Ground state of a quantum tree with four Dirichlet ends

The wires are AB, AD, BC, BE, DG, EF, EH, AO, CO, CO, DO of length 1. On each, the Hamiltonian is −d²/dx². At an end marked O, ψ = 0. At the vertices A to H, ψ is continuous and its outgoing slopes add up to zero. Bound the lowest level λ₁.

Bounds are rounded outwards (lower ones down, upper ones up), and the tabulated energies are rounded up. Gaps come from the printed bounds.

The total length is 11, and cutting BE, DG, EF or EH would isolate a part from O, so rearrangement onto an interval with one free end gives λ₁ ≥ π²/484 ≥ 0.0203.

The torsion function w solves −w″ = 1. Its vertex values, named after the vertices, obey Σ(own − neighbour's)/ℓ = Σℓ/2, summed over a vertex's wires, of lengths ℓ:

6A − 2B − 2D = 3
−2A + 6B − 2C − 2E = 3
−2B + 6C = 3
−2A + 6D − 2G = 3
−2B + 6E − 2F − 2H = 3
−2E + 2F = 1
−2D + 2G = 1
−2E + 2H = 1

So (A, B, C, D, E, F, G, H) = (104, 165, 74, 90, 260, 279, 109, 279)/38.

wire | ℓ | w, with x from the first end | maximum | ∫w | ∫w²
AB | 1 | 52/19 + 40x/19 − x²/2 | 165/38 at B | 3.623 | 13.341
AD | 1 | 52/19 + 5x/38 − x²/2 | 2.745 at x = 5/38 | 2.636 | 6.961
BC | 1 | 165/38 − 36x/19 − x²/2 | 165/38 at B | 3.228 | 10.900
BE | 1 | 165/38 + 3x − x²/2 | 130/19 at E | 5.675 | 32.733
DG | 1 | 45/19 + x − x²/2 | 109/38 at G | 2.702 | 7.322
EF | 1 | 130/19 + x − x²/2 | 279/38 at F | 7.175 | 51.509
EH | 1 | 130/19 + x − x²/2 | 279/38 at H | 7.175 | 51.509
AO | 1 | 52/19 − 85x/38 − x²/2 | 52/19 at A | 1.452 | 2.733
CO | 1 | 37/19 − 55x/38 − x²/2 | 37/19 at C | 1.057 | 1.435
CO | 1 | 37/19 − 55x/38 − x²/2 | 37/19 at C | 1.057 | 1.435
DO | 1 | 45/19 − 71x/38 − x²/2 | 45/19 at D | 1.268 | 2.076

For a positive function, the least value of −w″/w is a lower bound (Barta), so λ₁ ≥ 1/max w ≥ 0.1362. As a trial state, w gives λ₁ ≤ ∫w/∫w² ≈ 37.048/181.95, at most 0.2037.

A bound on λ₂ comes from the trace of the Green function. Between vertices it is the inverse R of the conductance matrix, and 19R has the lower triangle

A: 10
B: 6 15
C: 2 5 8
D: 5 3 1 12
E: 6 15 5 3 34
F: 6 15 5 3 34 53
G: 5 3 1 12 3 3 31
H: 6 15 5 3 34 34 3 53

Setting ψ = 0 at all vertices lowers no level, and reduces Σ1/λₙ by T = Σℓ(Rᵤᵤ + Rᵤᵥ + Rᵥᵥ)/3 = (31 + 27 + 28 + 64 + 55 + 121 + 121 + 10 + 8 + 8 + 12)/57 = 485/57. It leaves the lowest levels π² and π². So 1/λ₁ ≤ T + 1/π², or λ₁ ≥ 0.1161, and 1/λ₂ ≤ T + 2/π² − 1/0.2037, or λ₂ ≥ 0.263.

The energy of w is 37.048/181.95 ≈ 0.2036, and its variance is 11/181.95 − 0.2036² ≈ 0.0190. Temple's bound is 0.2036 − 0.0190/(0.263 − 0.2036), which leaves nothing. Each further step solves −v″ = w and replaces w by v. The table gives its energy and variance, and Temple's bound both with λ₂ ≥ 0.263 and with λ₂ ≥ 0.666, which an exact count of levels proves.

step | upper | variance | lower, with 0.263 | with 0.666 | smaller gap/upper | time so far
1 | 0.20362 | 0.0190 | no bound | 0.1625 | 20% | <1 ms
2 | 0.18516 | 0.000673 | 0.1765 | 0.1837 | 0.79% | 2 ms
3 | 0.1839375 | 4.748×10⁻⁵ | 0.183336 | 0.183839 | 0.054% | 3 ms
4 | 0.1838478 | 3.55×10⁻⁶ | 0.1838029 | 0.1838404 | 0.0040% | 4 ms